Is there a gap in a qutrit chain with the moves 02 ↔ 20 and 12 ↔ 21?

Each site of an infinite chain has the states |0⟩, |1⟩, |2⟩, and H = Σhᵢ, where hᵢ acts on 2 consecutive sites as P₁ + P₂ + P₃, with orthogonal projectors on
P₁: 2|02⟩ − |20⟩
P₂: 3|12⟩ − 2|21⟩
P₃: |22⟩
Bound Δ, the infimum of the positive spectrum over all finite defects and domain walls between zero-energy states.

All bounds are rounded outwards (lower ones down, upper ones up). The percentage after “at least” comes from the printed bounds, and is rounded down.

The moves conserve the counts N(1) and N(2). Up to period 3, the repeating patterns on which no term acts are 0, 1, 01, 001 and 011.

Upper bounds. H maps a finite defect in such patterns only to other shapes and positions of it, and any positive level among these is at least Δ (z is the Bloch phase per step, tried at ±1). A search of hundreds of defects for low levels gave these examples:
- …000 2 000… only hops, in steps of 1. On it 5H = 5 − 2z − 2z⁻¹. At z = 1 this is 1/5.
- …0101 2 0101… and …1010 2 1010… form a closed class, which travels in steps of 2. On it 65H = [[58,−30−26z⁻¹], [−30−26z,72]]. At z = 1 the lowest level is (65 − 7√65)/65 ≤ 0.1318.
- …111 2 111… only hops, in steps of 1. On it 13H = 13 − 6z − 6z⁻¹. At z = 1 this is 1/13.

On 3 sites, h₁+h₂ splits the strings on which it acts into connected classes:
002 020 200: [[4,−2,0], [−2,5,−2], [0,−2,1]]/5, eigenvalues 0, 3/5, 7/5
012 021 201: [[45,−30,0], [−30,72,−26], [0,−26,13]]/65, characteristic polynomial x(65x² − 130x + 49), eigenvalues 0, (65 − 4√65)/65, (65 + 4√65)/65
022 202 220: [[9,−2,0], [−2,5,−2], [0,−2,6]]/5, eigenvalues 3/5, 7/5, 2
102 120 210: [[52,−26,0], [−26,58,−30], [0,−30,20]]/65, characteristic polynomial x(65x² − 130x + 56), eigenvalues 0, (65 − 3√65)/65, (65 + 3√65)/65
112 121 211: [[9,−6,0], [−6,13,−6], [0,−6,4]]/13, eigenvalues 0, 7/13, 19/13
122 212 221: [[22,−6,0], [−6,13,−6], [0,−6,17]]/13, eigenvalues 7/13, 19/13, 2
222: 2

On 4 sites, h₁+h₂+h₃ has these lowest classes:
0112 0121 0211 2011: [[45,−30,0,0], [−30,65,−30,0], [0,−30,72,−26], [0,0,−26,13]]/65, characteristic polynomial x(x − 1)(845x² − 1690x + 457), eigenvalues 0, (65 − 2√485)/65, 1, (65 + 2√485)/65
1112 1121 1211 2111: [[9,−6,0,0], [−6,13,−6,0], [0,−6,13,−6], [0,0,−6,4]]/13, characteristic polynomial x(x − 1)(169x² − 338x + 97), eigenvalues 0, (13 − 6√2)/13, 1, (13 + 6√2)/13
1122 1212 1221 2112 2121 2211: [[22,−6,0,0,0,0], [−6,22,−6,−6,0,0], [0,−6,26,0,−6,0], [0,−6,0,13,−6,0], [0,0,−6,−6,17,−6], [0,0,0,0,−6,17]]/13, characteristic polynomial (x − 1)(x − 2)(169x² − 338x + 97)(169x² − 676x + 604), eigenvalues (13 − 6√2)/13, 1, (26 − 6√2)/13, (13 + 6√2)/13, …

Lower bounds. Let εₘ be the least nonzero level of m consecutive terms with open ends. Terms more than 1 apart commute, so their products are ≥ 0, and ‖h‖ ≤ 1. Squaring the block and adding its translates, as Knabe did, then gives Δ ≥ (mεₘ − 1)/(m − 1). Gosset and Mozgunov's weights j(m + 1 − j) on the terms give (ε₇ − 1/12) at m = 7. A semidefinite program also finds a γ for which H² − γH splits into positive m-term pieces and positive distant products, so Δ ≥ γ.
m | largest matrix | εₘ ≥ | in the class of | Knabe | Gosset–Mozgunov | unknowns in the program | γ | seconds
2 | 3 | 0.5038 | 012 | 0.0076 | 0.0076 | 3 | 0.0769230 | 0.04
3 | 6 | 0.3223 | 0112 | none | 0.0309 | – | not run | 0.02
4 | 10 | 0.2370 | 01112 | none | 0.0440 | – | not run | 0.04
5 | 20 | 0.1898 | 011112 | none | 0.0513 | – | not run | 0.09
6 | 35 | 0.1610 | 0111112 | none | 0.0558 | – | not run | 0.2
7 | 70 | 0.1419 | 01111112 | none | 0.0585 | – | not run | 0.6

A short certificate, checked exactly, is M = {h₁,h₂} + ΣᵢΣ_P aᵢ(P) Pᵢ ≥ 0, where h = ΣP:
projector | a₁, a₂ | 1 − Σa
P₁ | 3/5, 21/65 | 1/13
P₂ | 6/13, 6/13 | 1/13
P₃ | 1/2, 11/26 | 1/13
The anticommutators have total weight 1 at distance 1, as in H², and farther terms commute and have products ≥ 0. So the translates of M add up to at most H² − (1/13)H, and Δ ≥ 1/13. On each class of connected states on which a term acts, M is
002 020 200: [[84,−146,52], [−146,281,−104], [52,−104,39]]/325, characteristic polynomial x(8125x² − 10100x + 231), eigenvalues 0, 0.0233, 1.22
012 021 201: [[1350,−2460,780], [−2460,4708,−1534], [780,−1534,507]]/4225, characteristic polynomial x(4225x² − 6565x + 98), eigenvalues 0, 0.0151, 1.54
022 202 220: [[1627,−624,104], [−624,454,−396], [104,−396,627]]/650, eigenvalues 0.0108, 1.16, 3.00
102 120 210: [[1092,−1716,780], [−1716,2793,−1290], [780,−1290,600]]/4225, characteristic polynomial x(54925x² − 58305x + 504), eigenvalues 0, 0.00872, 1.05
112 121 211: [[54,−90,36], [−90,150,−60], [36,−60,24]]/169, eigenvalues 0 (×2), 228/169
122 212 221: [[719,−336,72], [−336,300,−276], [72,−276,425]]/338, eigenvalues 0.00471, 1.36, 2.90
222: 38/13

The certificate meets the last defect's level, so Δ = 1/13 exactly. The level ε₇ exceeds Δ by at least 84%.